The monomer–dimer gas on the stacked Lieb lattice with two types of bond

The infinite stacked Lieb lattice has sites A, B and C in each cell (r₁,r₂,r₃). With a bare letter meaning cell 0, the bonds of type 1 are the translates of A–B, A–B(−1,0,0), A–C and A–C(0,−1,0); those of type 2 are the translates of A–A(0,0,1), B–B(0,0,1) and C–C(0,0,1). Dimers cover bonds, no two sharing a site, with activity z on type 1 and 2z on type 2, where z = 1/2. Bound the pressure p = lim (ln Z)/N per site.

Bounds are rounded outwards (lower ones down, upper ones up). Gaps and percentages come from the printed numbers.

By Heilmann–Lieb the matching polynomial's roots are real, with squares x ≤ 4×7 = 28, as a path continues along bonds of total weight at most 7. So p is the mean of g(x) = ½ ln(1 + (1/2)x), whose derivatives alternate in sign. By Godsil, ⟨xᵏ⟩ counts closed walks of length 2k on the tree of self-avoiding paths, each outward step weighted by its activity over z.

From A, the paths of 1, 2, … steps weigh 8, 44, 220, 1068, 5412, and the closed walks of 2, 4, … steps 8, 8² + 4×5 + 2×2×6 = 108, 8³ + 2×8×44 + 4×5² + 2×2×6² + 220 = 1680, then 27932 and 483216.
From B or C, the paths of 1, 2, … steps weigh 6, 30, 166, 850, 4258, and the closed walks of 2, 4, … steps 6, 6² + 2×7 + 2×2×4 = 66, 6³ + 2×6×30 + 2×7² + 2×2×4² + 166 = 904, then 13918 and 229752.
With four rings of 4 bonds per cell, of total weight 16, the mean first departs from that on the tree of all non-reversing paths at k = 4: 18632 − 8×16/3 = 55768/3.

For k = 0, 1, …, the moments mₖ = ⟨xᵏ⟩ begin 1, 20/3, 80, 3488/3, 55768/3, 314240, 5505904, 98894336. The means of (28 − x)xᵏ begin 64/3, 320/3, 3232/3, 41896/3, 618784/3, 3292816.

A Gauss, Radau or Lobatto rule replaces the spectrum by a few weighted nodes with the same moments up to order K, fixing none, one or both ends of x's range as nodes. The others are the roots of a polynomial that is orthogonal under the weight which vanishes at those ends. The rule integrates a Hermite interpolant of g, whose remainder has one sign, so rules with a node at 0 give lower bounds and the others upper bounds.
K = 1: Lobatto gives (16/21) g(0) + (5/21) g(28), so p ≥ 0.322.
   Gauss gives g(20/3), so p ≤ 0.734.
K = 2: Radau gives (4/9) g(0) + (5/9) g(12), so p ≥ 0.540.
   Radau gives (64/69) g(5) + (5/69) g(28) ≈ 0.5810 + 0.0981, so p ≤ 0.680.
K = 3: Lobatto gives (272/707) g(0) + 0.5900 g(101/10) + (95/3759) g(28) ≈ 0 + 0.531 + 0.034, so p ≥ 0.565.
   Gauss, from the roots of 10x² − 177x + 380, gives (256/381) g(5/2) + (125/381) g(76/5) ≈ 0.2724 + 0.3530, so p ≤ 0.626.
K = 4: Radau, from the roots of 380x² − 8695x + 38068, gives 0.27586 g(0) + 0.50806 g(5.899) + 0.21608 g(16.98) ≈ 0 + 0.349 + 0.243, so p ≥ 0.592.
   Radau, from the roots of 204x² − 3217x + 5783, gives 0.6154 g(2.069) + 0.3759 g(13.70) + 0.008677 g(28) ≈ 0.219 + 0.387 + 0.012, so p ≤ 0.618.
K = 5: Lobatto, from the roots of 46264x² − 978172x + 3822423, gives 0.2527 g(0) + 0.4911 g(5.174) + 0.2533 g(15.97) + 0.002864 g(28) ≈ 0 + 0.3136 + 0.2781 + 0.0039, so p ≥ 0.595.
   Gauss, from the roots of 15752x³ − 440852x² + 3001477x − 3056012, gives 0.4694 g(1.231) + 0.3745 g(8.756) + 0.1561 g(18.00) ≈ 0.113 + 0.315 + 0.180, so p ≤ 0.608.

Gaps are relative to the last row's midpoint, p ≈ 0.603, and some odd K are skipped.
K | p ≥ | p ≤ | gap/p
6 | 0.6003 | 0.6058 | 0.91%
7 | 0.6011 | 0.6038 | 0.45%
8 | 0.6021 | 0.6034 | 0.22%
10 | 0.60253 | 0.60284 | 0.051%
12 | 0.602627 | 0.602703 | 0.013%
These rules and 12 exact moments took 1 s. The Mayer series begins 5/3 − 5 + 218/9 − 6971/48 ≈ −124.3, with growing terms. At K = 8, knowing only x ≤ 56 gives p ≤ 0.6036, and having no ceiling p ≤ 0.6038, which multiply the gap by 1.2 and 1.3.

The covered share of the sites is ρ = ⟨zx/(1 + zx)⟩. Its derivatives in x alternate too, and the rules without the top node are Padé approximants. These are the first few.
ρ ≤ 20z/(3 + 20z) ≤ 0.7693
ρ ≥ 20z/(3 + 36z) ≥ 0.4761
ρ ≤ (200z + 1140z²)/(30 + 531z + 1140z²) ≤ 0.6633
ρ ≥ (7600z + 82700z²)/(1140 + 26085z + 114204z²) ≥ 0.5727
ρ ≤ (315040z + 5036560z² + 9168036z³)/(47256 + 1322556z + 9004431z² + 9168036z³) ≤ 0.6242
K = 12 gives 0.60672 ≤ ρ ≤ 0.60732. The Bethe approximation, which ignores rings, gives p ≈ 0.60208, and that lies 0.091% of p below the lower bound.